19 strictly correlated electrons in a three-dimensional harmonic dot

In continuous three-dimensional space, 19 electrons have the angle-averaged density ρ of oscillator orbitals of unit length. By radial nodes and angular momentum, the occupations are 2 in (0, 0), 6 in (0, 1), 10 in (0, 2) and 1 in (1, 0). Pairs at distance d repel with w = 1/d. V is the least mean repulsion of any plan, a joint distribution of the 19 positions with density ρ.

Bounds on V are rounded outwards (lower ones down, upper ones up), and percentages come from the printed numbers unless stated otherwise. Each ⟨1/r⟩_k is rounded up.

A simple plan puts electron k in the k-th concentric shell of unit charge, in a random direction. By Newton's theorem it sees the inner ones as central charges, so V ≤ Σ(k − 1)⟨1/r⟩_k ≤ 1·1.19 + 2·0.997 + 3·0.889 + 4·0.816 + 5·0.760 + 6·0.715 + 7·0.678 + 8·0.645 + 9·0.616 + 10·0.589 + 11·0.564 + 12·0.540 + 13·0.517 + 14·0.494 + 15·0.470 + 16·0.443 + 17·0.412 + 18·0.360 ≤ 92.5.

Upper bounds. The mean number N(r) within r is 1, 2, … at r = 0.740, 0.934, 1.07, 1.18, 1.27, 1.36, 1.44, 1.51, 1.59, 1.66, 1.74, 1.81, 1.89, 1.98, 2.08, 2.19, 2.33, 2.55. Cut ρ into 1900 thin shells of equal weight, deal them into 100 equally likely configurations, optimize each one's angles and rotate it at random. Placing electrons at N(r) = t, 1 + t, 2 + t, … for 0 < t < 1 gives V ≤ 81.009, the zigzag t, 2 − t, 2 + t, 4 − t, 4 + t, … gives 80.964, and annealing the deal gives 80.935 (10 s).

Lower bounds. Suppose w ≥ g = u(r) + u(r′) + Σ_{l≤L} K_l(r, r′) P_l(cos θ) at all radii and mutual angles θ, where each kernel K_l is positive semidefinite. Summed over all pairs and self-pairs, its term is a sum of squared multipole moments, which average at least those of ρ (zero for l > 0). So V ≥ 18∫ρu + ½∬ρρK₀ − ½Σ∫ρK_l(r, r). A semidefinite program finds g in 20 radial splines, and interval arithmetic checks it everywhere, lowering it slightly where needed. Gaps to the best plan are relative to its repulsion:
L | unknowns | V ≥ | gap | time | g at r = r′ = 1.6
0 | 210 | 55.645 | 31% | 4 s | 0.312
1 | 420 | 74.003 | 8.6% | 8 s | 0.441 + 0.195 cos θ
2 | 630 | 78.215 | 3.4% | 9 s | 0.482 + 0.261 cos θ + 0.092 P₂
3 | 840 | 80.230 | 0.87% | 11 s | 0.512 + 0.319 cos θ + 0.161 P₂ + 0.063 P₃
4 | 1050 | 80.735 | 0.25% | 15 s | 0.525 + 0.346 cos θ + 0.196 P₂ + 0.092 P₃ + 0.029 P₄
6 | 1470 | 80.858 | 0.095% | 18 s | 0.534 + 0.364 cos θ + 0.222 P₂ + 0.117 P₃ + 0.048 P₄ + 0.013 P₅
8 | 1890 | 80.859 | 0.094% | 26 s | 0.534 + 0.364 cos θ + 0.222 P₂ + 0.116 P₃ + 0.048 P₄ + 0.012 P₅
Terms of g under 0.0005 in size are left out.

So 80.859 ≤ V ≤ 80.935. What follows is uncertified. In the best plan, multipole fluctuations account for 2% of the unrounded gap (l = 1), 6% (l = 2), 4% (l = 3), 5% (l = 4) and 2% (l = 5). The rest is any other l, w − g on the plan's pairs, and discretization.

The bound's derivative approximates the Kantorovich potential v = δV/δρ; a trap −v would balance the repulsion. The last three columns are averages over the best plan, for an electron at r and for the count within r:
r | N(r) | ρ | v − v(3) | r² × outward force | distance to nearest neighbour | count's variance
0.43 | 0.20 | 0.59 | 6.01 | 0.21 | 1.3 | 0.2
0.62 | 0.59 | 0.58 | 5.76 | 0.59 | 1.3 | 0.2
1 | 2.45 | 0.58 | 5.01 | 2.37 | 1.3 | 0.5
1.2 | 4.21 | 0.57 | 4.51 | 3.90 | 1.3 | 0.3
1.4 | 6.51 | 0.51 | 3.95 | 5.68 | 1.3 | 0.3
1.6 | 9.16 | 0.42 | 3.36 | 7.58 | 1.3 | 0.5
1.7 | 10.51 | 0.37 | 3.07 | 8.49 | 1.3 | 1.4
1.8 | 11.83 | 0.32 | 2.77 | 9.35 | 1.4 | 0.7
2 | 14.21 | 0.21 | 2.21 | 10.91 | 1.5 | 0.5
2.2 | 16.08 | 0.13 | 1.69 | 12.25 | 1.5 | 0.1
2.7 | 18.43 | 0.024 | 0.556 | 14.46 | 1.8 | 0.3
3 | 18.84 | 0.0065 | 0 | 15.32 | 1.9 | 0.1

How closely the rounded series for g follow w at r = r′ = 1.6 (rounded and not yet lowered, they can slightly exceed it):
θ | w | L = 1 | L = 2 | L = 4 | L = 8
15° | 2.394 | 0.629 | 0.817 | 1.129 | 1.218
30° | 1.207 | 0.610 | 0.766 | 0.978 | 1.024
45° | 0.817 | 0.579 | 0.690 | 0.791 | 0.802
60° | 0.625 | 0.539 | 0.601 | 0.625 | 0.625
75° | 0.513 | 0.491 | 0.513 | 0.509 | 0.511
90° | 0.442 | 0.441 | 0.436 | 0.438 | 0.441
105° | 0.394 | 0.391 | 0.378 | 0.393 | 0.394
120° | 0.361 | 0.344 | 0.340 | 0.359 | 0.360
150° | 0.324 | 0.272 | 0.313 | 0.319 | 0.324
180° | 0.312 | 0.246 | 0.313 | 0.312 | 0.312

Each program's dual is a relaxed pair distribution. In any plan 19 + 2⟨Σ_{i<j} P_l(cos θ)⟩ is a mean square, but these distributions need to keep it nonnegative only for l ≤ L:
l | L = 1 | L = 2 | L = 4 | L = 8 | plan
1 | 0.3 | 0.03 | 0.1 | 0.1 | 0.1
2 | −148 | 1.4 | 0.2 | 0.1 | 0.3
3 | 46 | −146 | 4 | 4 | 4
4 | 138 | 138 | 2.2 | 4 | 2.7
5 | −13 | 11 | −52 | 1.1 | 1.2
6 | −73 | 108 | 115 | 26 | 27